A sum of squares for two coupled anharmonic coordinates

(a) A particle in two dimensions has H = −∇² + V with V = 2x⁴ + y⁴/2 + x² + 2xy + y²/4 (ħ²/2m = 1). E₀ is its lowest energy. Enclose E₀ between a sum of squares and a Gaussian.
(b) As in (a), with V = 2x⁴ + y⁴ + x² + 2xy + y²/4.
(c) As in (a), with V = 2x⁴ + 2y⁴ + x² + 2xy + y²/4.

Bounds are rounded outwards (lower ones down, upper ones up). Gaps and percentages come from the rounded numbers as printed.

(a) For any real vector field W, H = ΣAᵢ†Aᵢ + U with Aᵢ = ∂ᵢ + Wᵢ and U = V + div W − |W|². So E₀ ≥ min U.

W = (2x/3, 2y/3) has div W = 4/3 and |W|² = 4x²/9 + 4y²/9, so
  U = 2x⁴ + y⁴/2 + 5x²/9 + 2xy − 7y²/36 + 4/3
    = 2(x² − y²/4 + 1/72)² + (3/8)(y² − 49/54)² + (xy + 1/2)² + (1/2)(x + y)² + 1505/1944
and E₀ ≥ 1505/1944 > 0.77.

W = (x, y/2) has div W = 3/2 and |W|² = x² + y²/4, so
  U = 2x⁴ + y⁴/2 + 2xy + 3/2
    = 2(x² − y²/2)² + 2(xy + 1/2)² + 1
and E₀ ≥ 1.

W = (8x/5 + 2y/5, 2x/5 + 4y/5) has div W = 12/5 and |W|² = 68x²/25 + 48xy/25 + 4y²/5, so
  U = 2x⁴ + y⁴/2 − 43x²/25 + 2xy/25 − 11y²/20 + 12/5
    = 2(x² − y²/24 − 43/100)² + (143/288)(y² − 2238/3575)² + (1/6)(xy + 6/25)² + 6528/3575
and E₀ ≥ 6528/3575 > 1.82.

Upper bound. Let ψ² be Gaussian with covariance C = [[α, κ], [κ, β]] and mean 0, so that its kinetic energy is tr C⁻¹/4. Here ⟨V⟩ = 6α² + 3β²/2 + α + 2κ + β/4. With α = 1/4, β = 1/2 and κ = −1/10, E₀ ≤ (25/23 + 25/46) + (3/8 + 3/8 + 1/4 − 1/5 + 1/8) = 2351/920 < 2.56.

So 1.82 ≤ E₀ ≤ 2.56, a gap of 28% of the zero-point energy (2.60). Numerically (uncertified) E₀ ≈ 2.486. On the same scale the lower bounds 0.77, 1.00 and 1.82 miss it by 66%, 57% and 26%, and the upper by 2.8%.

(b) W = (x, y) has div W = 2 and |W|² = x² + y², so
  U = 2x⁴ + y⁴ + 2xy − 3y²/4 + 2
    = 2(x² − 1/4)² + (y² − 7/8)² + (x + y)² + 71/64
and E₀ ≥ 71/64 > 1.109.

W = (7x/5 + 2y/5, 2x/5 + y) has div W = 12/5 and |W|² = 53x²/25 + 48xy/25 + 29y²/25, so
  U = 2x⁴ + y⁴ − 28x²/25 + 2xy/25 − 91y²/100 + 12/5
    = 2(x² − y²/8 − 7/25)² + (31/32)(y² − 84/155)² + (1/2)(xy + 2/25)² + 3031/1550
and E₀ ≥ 3031/1550 > 1.955.

Upper bound. Here ⟨V⟩ = 6α² + 3β² + α + 2κ + β/4. With α = 1/4, β = 1/3 and κ = −1/20, E₀ ≤ (100/97 + 75/97) + (3/8 + 1/3 + 1/4 − 1/10 + 1/12) = 31961/11640 < 2.746.

So 1.955 ≤ E₀ ≤ 2.746, a gap of 28% of the zero-point energy (2.78). Numerically (uncertified) E₀ ≈ 2.7024. On the same scale the lower bounds 1.109 and 1.955 miss it by 57% and 27%, and the upper by 1.6%.

(c) W = (x, y) has div W = 2 and |W|² = x² + y², so
  U = 2x⁴ + 2y⁴ + 2xy − 3y²/4 + 2
    = 2(x² − 1/4)² + 2(y² − 7/16)² + (x + y)² + 191/128
and E₀ ≥ 191/128 > 1.49.

W = (5x/3 + y/3, x/3 + 4y/3) has div W = 3 and |W|² = 26x²/9 + 2xy + 17y²/9, so
  U = 2x⁴ + 2y⁴ − 17x²/9 − 59y²/36 + 3
    = 2(x² − 17/36)² + 2(y² − 59/144)² + 22999/10368
and E₀ ≥ 22999/10368 > 2.21.

Upper bound. Here ⟨V⟩ = 6α² + 6β² + α + 2κ + β/4. With α = 1/4, β = 1/4 and κ = 0, E₀ ≤ (1 + 1) + (3/8 + 3/8 + 1/4 + 1/16) = 49/16 < 3.07.

So 2.21 ≤ E₀ ≤ 3.07, a gap of 28% of the zero-point energy (3.02). Numerically (uncertified) E₀ ≈ 2.975. On the same scale the lower bounds 1.49 and 2.21 miss it by 49% and 25%, and the upper by 3.1%.